Eleven impenetrable particles of unequal masses

Point particles of masses 6, 2, 1, 2, 1, 1, 1, 6, 6, 2 and 6 keep that order in a hard box of length 1. H = −Σ(1/mᵢ)∂ᵢ², and ψ vanishes at every contact, so this is a billiard in an 11-simplex. Bound its ground energy E, in units of π².

Bounds are rounded outwards (lower ones down, upper ones up). Percentages come from the printed bounds.

Equal masses m are free fermions with E = 506/m, and adding mass lowers E, so 253/3 ≤ E ≤ 506.

Let s₀, …, s₁₁ be the gaps. Their product φ is positive, and its local energy Hφ/φ, whose minimum is a lower bound (Barta), is 1/(3s₀s₁) + 1/(s₁s₂) + 2/(s₂s₃) + 1/(s₃s₄) + 2/(s₄s₅) + 2/(s₅s₆) + 2/(s₆s₇) + 1/(3s₇s₈) + 1/(3s₈s₉) + 1/(s₉s₁₀) + 1/(3s₁₀s₁₁). Apply AM–GM with the weights (5, 5, 8, 4, 8, 6, 8, 3, 3, 6, 4)/60. The resulting monomial is least at s = (5, 10, 13, 12, 12, 14, 14, 11, 6, 9, 10, 4)/120, so π²E ≥ 8×60³/(4⁴·5⁵·6¹²·8²⁸·9⁹·10²⁵·11¹¹·12³⁰·13¹³·14²⁸·18⁶·24⁴·30⁵)^(1/60), or E ≥ 144.7.

Dropping the kinetic energy of every (k + 1)-th particle turns it into a wall that may stand anywhere. A block between walls costs e/length², and by Hölder the blocks together cost at least (Σ∛e)³. Unequal blocks are triangles and tetrahedra, certified by finite elements. Their e and all cube roots are rounded down.

k | frozen particles | blocks' masses and e | cost
1 | 1, 3, 5, 7, 9, 11 | (2) 1/2; (2) 1/2; (1) 1; (6) 1/6; (2) 1/2 | (0.793 + 0.793 + 1 + 0.550 + 0.793)³ ≥ 60.65
1 | 2, 4, 6, 8, 10 | (6) 1/6; (1) 1; (1) 1; (1) 1; (6) 1/6; (6) 1/6 | (0.550 + 1 + 1 + 1 + 0.550 + 0.550)³ ≥ 100.5
2 | 1, 4, 7, 10 | (2, 1) 3.643; (1, 1) 5; (6, 6) 5/6; (6) 1/6 | (1.538 + 1.709 + 0.941 + 0.550)³ ≥ 106.3
2 | 2, 5, 8, 11 | (6) 1/6; (1, 2) 3.643; (1, 1) 5; (6, 2) 1.555 | (0.550 + 1.538 + 1.709 + 1.158)³ ≥ 121.6
2 | 3, 6, 9 | (6, 2) 1.555; (2, 1) 3.643; (1, 6) 2.475; (2, 6) 1.555 | (1.158 + 1.538 + 1.352 + 1.158)³ ≥ 141.0
3 | 1, 5, 9 | (2, 1, 2) 8.892; (1, 1, 6) 8.718; (2, 6) 1.555 | (2.071 + 2.058 + 1.158)³ ≥ 147.7
3 | 2, 6, 10 | (6) 1/6; (1, 2, 1) 11.72; (1, 6, 6) 5.220; (6) 1/6 | (0.550 + 2.271 + 1.734 + 0.550)³ ≥ 133.0
3 | 3, 7, 11 | (6, 2) 1.555; (2, 1, 1) 11.25; (6, 6, 2) 3.665 | (1.158 + 2.240 + 1.541)³ ≥ 120.4
3 | 4, 8 | (6, 2, 1) 6.832; (1, 1, 1) 14; (6, 2, 6) 3.514 | (1.897 + 2.410 + 1.520)³ ≥ 197.8

Each particle moves in k of its k + 1 rows, so E ≥ 60.65 + 100.5 ≥ 161.1, E ≥ (106.3 + 121.6 + 141.0)/2 ≥ 184.4 and E ≥ (147.7 + 133.0 + 120.4 + 197.8)/3 ≥ 199.6. From above, try Πsᵃ, with a power a for each gap.

gap | adjacent Σ1/m | a | Σ(1/m)/(2a − 1) | mean s
s₀ | 1/6 | 1 | 1/6 | 3/47 = 0.064
s₁ | 1/6 + 1/2 = 2/3 | 5/4 | 4/9 | 3.5/47 = 0.074
s₂ | 1/2 + 1 = 3/2 | 7/4 | 3/5 | 4.5/47 = 0.096
s₃ | 1 + 1/2 = 3/2 | 7/4 | 3/5 | 4.5/47 = 0.096
s₄ | 1/2 + 1 = 3/2 | 7/4 | 3/5 | 4.5/47 = 0.096
s₅ | 1 + 1 = 2 | 2 | 2/3 | 5/47 = 0.106
s₆ | 1 + 1 = 2 | 2 | 2/3 | 5/47 = 0.106
s₇ | 1 + 1/6 = 7/6 | 3/2 | 7/12 | 4/47 = 0.085
s₈ | 1/6 + 1/6 = 1/3 | 1 | 1/3 | 3/47 = 0.064
s₉ | 1/6 + 1/2 = 2/3 | 5/4 | 4/9 | 3.5/47 = 0.074
s₁₀ | 1/2 + 1/6 = 2/3 | 5/4 | 4/9 | 3.5/47 = 0.074
s₁₁ | 1/6 | 1 | 1/6 | 3/47 = 0.064

With Σ(2a + 1) = 47 and the fourth column's sum, Dirichlet's integral gives π²E ≤ 46×45×(343/60)/4. A polynomial factor improves on it:

degree | terms | E ≤ | excess over 199.6 | time
0 | 1 | 299.8 | 50% | 8 ms
1 | 12 | 291.8 | 46% | 9 ms
2 | 78 | 272.0 | 36% | 20 ms
3 | 364 | 263.6 | 32% | 0.3 s

So 199.6 ≤ E ≤ 263.6, where the lower bound is that of k = 3. The last trial state has the mean gaps (0.051, 0.075, 0.099, 0.099, 0.100, 0.111, 0.111, 0.091, 0.062, 0.075, 0.075, 0.051).